Anticommutation bounds for the Kitaev model on a trivalent cage of 1 triangle, 4 quadrilaterals, 2 pentagons, 2 hexagons and 1 heptagon

With Pauli matrices X, Y, Z on 16 sites, H is the sum of
−2XᵢXⱼ on i–j = 1–6, 2–5, 3–4, 7–8, 9–11, 10–16, 12–13, 14–15
−YᵢYⱼ on i–j = 1–16, 2–3, 4–5, 6–7, 8–9, 10–11, 12–15, 13–14
−ZᵢZⱼ on i–j = 1–2, 3–14, 4–7, 5–6, 8–13, 9–10, 11–12, 15–16
Bound its lowest eigenvalue E₀.

Bounds are rounded outwards (lower ones down, upper ones up). Percentages come from the printed bounds.

The 24 terms alone give E₀ ≥ −8×2 − 16×1 = −32. If strings P anticommute in pairs, (Σ cP)² = Σ c². Split H into such groups, and add up their minima:
  −2X₁X₆ − Y₆Y₇ − Z₅Z₆ ≥ −√6
  −2X₂X₅ − Y₂Y₃ − Z₁Z₂ ≥ −√6
  −2X₃X₄ − Y₄Y₅ − Z₄Z₇ ≥ −√6
  −2X₇X₈ − Y₈Y₉ − Z₈Z₁₃ ≥ −√6
  −2X₉X₁₁ − Y₁₀Y₁₁ − Z₉Z₁₀ ≥ −√6
  −2X₁₀X₁₆ − Y₁Y₁₆ − Z₁₅Z₁₆ ≥ −√6
  −2X₁₂X₁₃ − Y₁₂Y₁₅ − Z₁₁Z₁₂ ≥ −√6
  −2X₁₄X₁₅ − Y₁₃Y₁₄ − Z₃Z₁₄ ≥ −√6
So E₀ ≥ −8×√6 ≥ −19.596.

From above, take a stabilizer state with X₁X₆ = X₂X₅ = X₃X₄ = X₇X₈ = X₉X₁₁ = X₁₀X₁₆ = X₁₂X₁₃ = X₁₄X₁₅ = +1. The other 16 terms average 0, as each anticommutes with one of these (Y₁Y₁₆ with X₁X₆, Y₂Y₃ with X₂X₅, Y₄Y₅ with X₂X₅, Y₆Y₇ with X₁X₆, Y₈Y₉ with X₇X₈, Y₁₀Y₁₁ with X₉X₁₁, Y₁₂Y₁₅ with X₁₂X₁₃, Y₁₃Y₁₄ with X₁₂X₁₃, …). So E₀ ≤ −8×2 = −16.

A Lanczos vector on 65,536 states certifies E₀ ≤ −18.72243. Relative to that upper bound, the groups are 4.7% off and the stabilizer state 15%. A moment bound minimizes ⟨H⟩ requiring only ⟨O†O⟩ ≥ 0, for O in the span of 1 and:
  the 48 single Paulis (24 moments after symmetry): no gain over −32
  the 24 terms, knowing only which anticommute (Lovász): E₀ ≥ −19.596, 4.7% off
  the terms, with their true products (252 moments): E₀ ≥ −19.596, 4.7% off
  + all strings on a site or bond (377 moments, 0.1 s): E₀ ≥ −19.596, 4.7% off
  + products of touching terms (1174 moments, 0.8 s): E₀ ≥ −18.780, 0.31% off

Uncertified means of each type of term:
term | Lovász | last relaxation | a ground state
XX | 0.817 | 0.829 | 0.834
YY | 0.408 | 0.361 | 0.354
ZZ | 0.408 | 0.330 | 0.317